Blume–Capel model on the layered tetragonal lattice, with J₁, J₂, J₃, h and D

The infinite layered tetragonal lattice consists of the integer points (x, y, z), with metric R² = 2x² + 2y² + 3z². Each site has a spin S = 0 or ±1, and H = Σ J SᵢSⱼ + Σ D Sᵢ² − Σ h Sᵢ, counting each pair once, with couplings labelled by symmetry class.

class | R² | example | pairs per site
1 | 2 | (0,0,0) to (1,0,0) | 2
2 | 3 | (0,0,0) to (0,0,1) | 1
3 | 4 | (0,0,0) to (1,1,0) | 2

Bound the ground-state energy per site, E₀, for (J₁, J₂, J₃, h, D) = (8, −4, 6, 52, 9), (4, 3, 2, 26, 2), (3, 1, 1, 17, 4) and (6, 1, 4, 18, 4).

With spatial averages M = ⟨S⟩, Q = ⟨S²⟩ and C = ⟨SᵢSⱼ⟩, the energy per site is E = 2J₁C₁ + J₂C₂ + 2J₃C₃ − hM + DQ. An inequality that holds in every state of a small cluster can be averaged over all the cluster's symmetry images. That makes it a linear constraint on these moments in any configuration, periodic or not. Below, a, b, c, … are the values on a cluster's sites, in order, and brackets give the classes of their pairs. Each step adds a constraint that the last optimum violates, and minimizes E again. The steps were picked from a wider search, with the final certificate known.

For (8, −4, 6, 52, 9), E = −52M + 9Q + 16C₁ − 4C₂ + 12C₃. Term by term, E ≥ −84 at the moments (M, Q, C₁, C₂, C₃) = (1, 0, −1, 1, −1).
On the site a (0,0,0), the integer N = a has ⟨N⟩ = M and ⟨N²⟩ = Q, so N(N−1) ≥ 0 gives L₁ = −M + Q ≥ 0. It was −1 at the last optimum; now linear programming gives E ≥ −75 at (1, 1, −1, 1, −1).
On (0,0,0), (1,0,0) [in class 1], (a+b−1)(a+b−2) ≥ 0 gives L₂ = 1 − 3M + Q + C₁ ≥ 0. It was −2; now E ≥ −43 at (1, 1, 1, 1, −1).
On (0,0,0), (1,1,0) [in class 3], (a+b)(a+b−1) ≥ 0 gives L₃ = −M + Q + C₃ ≥ 0. It was −1; now E ≥ −109/3 at (1/3, 1, −1, 1, −2/3).
On the sites of L₂, (a+b)(a+b−1) ≥ 0 gives L₄ = −M + Q + C₁ ≥ 0. It was −1/3; now E ≥ −35 at (1/2, 1, −1/2, 1, −1/2).
On the sites of L₃, −a − b + ab ≥ −1 in all 3² states, so L₅ = 1 − 2M + C₃ ≥ 0. It was −1/2; now E ≥ −29 at (1/2, 1, −1/2, 1, 0).
On the sites of L₂, −a − b + ab ≥ −1 in all 3² states, so L₆ = 1 − 2M + C₁ ≥ 0. It was −1/2; now E ≥ −51/2 at (1/2, 1/2, 0, 1, 0).
On (0,0,0), (0,0,1) [in class 2], (a−b)(a−b−1) ≥ 0 gives L₇ = Q − C₂ ≥ 0. It was −1/2; now E ≥ −47/2 at (1/2, 1/2, 0, 1/2, 0).
On the square a (0,0,0), b (1,0,0), c (0,1,0), d (1,1,0) [ab, ac, bd, cd in class 1; ad, bc in 3], N = a+b+c+d has ⟨N⟩ = 4M and ⟨N²⟩ = 4Q + 8C₁ + 4C₃, so (N−2)(N−3) ≥ 0 gives L₈ = 3 − 10M + 2Q + 4C₁ + 2C₃ ≥ 0. It was −1; now E ≥ −85/4 at (3/4, 3/4, 1/2, 3/4, 1/2).
The certificate is E + 85/4 = (1/2)L₁ + (15/2)L₅ + 7L₆ + 4L₇ + (9/4)L₈, in which no term is negative. From above, a search of periodic cells suggests S = 0 at (0,0,0); otherwise S = +1, with periods (0,0,1), (2,0,0), (0,2,0) (4-site cell). Per cell SᵢSⱼ sums to 4 over 8, 3 over 4 and 4 over 8 pairs, which matches the optimum, so E₀ = −85/4.
Relative to the ordering energy (a uniformly random configuration’s energy minus this one’s), 6 + 85/4 = 109/4, the gap went 230%, 197%, 80%, 55%, 50%, 28%, 16%, 8.3%, 0, and dropping one constraint reopens it to 17% (L₅), 4.0% (L₆), 3.7% (L₇) or 8.3% (L₈). Dropping just L₁ costs nothing. For general couplings the multipliers are (J₂ + h + D − 4J₁ − 4J₃)/2 on L₁, (h − 4J₁ − J₂ − D)/2 on L₅, h − 2J₁ − J₂ − 4J₃ − D on L₆, −J₂ on L₇ and (4J₁ + J₂ + 4J₃ − h + D)/4 on L₈. Varying h alone, the proof holds for 51 ≤ h ≤ 61. Below 51 the structure is beaten by S = −1 at (0,0,0); otherwise S = +1, with periods (0,0,1), (2,0,0), (0,2,0) (4-site cell), with moments (1/2, 1, 0, 1, 0). Above 61 it is beaten by S = +1 everywhere, with moments (1, 1, 1, 1, 1).

For (4, 3, 2, 26, 2), E = −26M + 2Q + 8C₁ + 3C₂ + 4C₃. With L₁ to L₈, E ≥ −15 at (1, 1, 1, −1, 1).
On the sites of L₇, (a+b)(a+b−1) ≥ 0 gives L₉ = −M + Q + C₂ ≥ 0. It was −1; now E ≥ −25/2 at (1/2, 1, 0, −1/2, 0).
On the sites of L₇, −a − b + ab ≥ −1 in all 3² states, so L₁₀ = 1 − 2M + C₂ ≥ 0. It was −1/2; now E ≥ −11 at (1/2, 1, 0, 0, 0).
The certificate is E + 11 = 2L₈ + 3L₁₀ + 2(1 − Q). Take S = −1 at (0,0,0); otherwise S = +1, with periods (1,1,1), (1,−1,1), (−1,1,1) (4-site cell). Per cell SᵢSⱼ sums to 0 over 8, 0 over 4 and 0 over 8 pairs, which matches the optimum, so E₀ = −11.
Relative to the ordering energy, 4/3 + 11 = 37/3, the gap went 32%, 12%, 0, and dropping one constraint reopens it to 16% (L₈) or 12% (L₁₀). For general couplings the multipliers are h − 4J₁ − 2J₂ − 2J₃ on L₅, 2h − 6J₁ − 4J₂ − 8J₃ on L₆, (4J₁ + 2J₂ + 4J₃ − h)/2 on L₈, J₂ on L₁₀ and 4J₁ + 2J₂ + 4J₃ − h − D on (1 − Q). Varying h alone, the proof holds for 26 ≤ h ≤ 28.

For (3, 1, 1, 17, 4), E = −17M + 4Q + 6C₁ + C₂ + 2C₃. With L₁ to L₁₀, E ≥ −11/2 at (1/2, 1/2, 0, 0, 1/2).
The certificate is E + 11/2 = (3/2)L₁ + (1/2)L₄ + (3/2)L₆ + L₈ + L₁₀. Take S = +1 where x + y + z ≡ 0 mod 2; otherwise S = 0 (2-site cell). Per cell SᵢSⱼ sums to 0 over 4, 0 over 2 and 2 over 4 pairs, which matches the optimum, so E₀ = −11/2.
Relative to the ordering energy, 8/3 + 11/2 = 49/6, dropping one constraint reopens the gap to 12% (L₈) or 3.1% (L₁₀). Dropping just L₁, L₄ or L₆ costs nothing. The simpler choice of S = +1 everywhere has moments (1, 1, 1, 1, 1), so the certificate's nonzero terms are L₄ = 1 and L₈ = 1, and it lies (1/2)·1 + 1 = 3/2 above the lower bound.

For (6, 1, 4, 18, 4), E = −18M + 4Q + 12C₁ + C₂ + 8C₃. With L₁ to L₁₀, E ≥ −61/4 at (−1/8, 7/8, −1, −1, −1).
On the sites of L₈, N = a+b+c+d has ⟨N⟩ = 4M and ⟨N²⟩ = 4Q + 8C₁ + 4C₃, so (N−1)(N−2) ≥ 0 gives L₁₁ = 1 − 6M + 2Q + 4C₁ + 2C₃ ≥ 0. It was −5/2; now E ≥ −8 at (0, 1, −1/4, −1, −1).
On the square a (0,0,0), b (1,0,0), c (0,1,0), d (1,1,0), add these lines, whose means follow the arrows:
  −(a + b + c + d) → −4M
  ab + ac + bd + cd → 4C₁
  ad + bc → 2C₃
Over 3⁴ states the least sum is −2, so L₁₂ = 1 − 2M + 2C₁ + C₃ ≥ 0. It was −1/2; now E ≥ −6 at (1/4, 3/4, 0, −1/2, −1/2).
The certificate is E + 6 = L₃ + L₅ + L₉ + L₁₁ + 4L₁₂. Take S = −1 at (0,0,0); S = 0 at (0,1,0); otherwise S = +1, with periods (1,1,1), (1,−1,1), (−1,1,1) (4-site cell). Per cell SᵢSⱼ sums to 0 over 8, −2 over 4 and −4 over 8 pairs, which matches the optimum, so E₀ = −6.
Relative to the ordering energy, 8/3 + 6 = 26/3, the gap went 107%, 23%, 0, and dropping one constraint reopens it to 5.8% (L₃), 5.8% (L₁₁) or 23% (L₁₂). Dropping just L₅ or L₉ costs nothing. As Q = 3/4 + (1/2)L₃ − (1/2)L₅ + (1/4)L₁₁ − (1/2)L₁₂, any configuration within ε of E₀ has 3/4 − (1/2)ε ≤ Q ≤ 3/4 + (1/2)ε.

The searches whose results were kept took 0.4 s.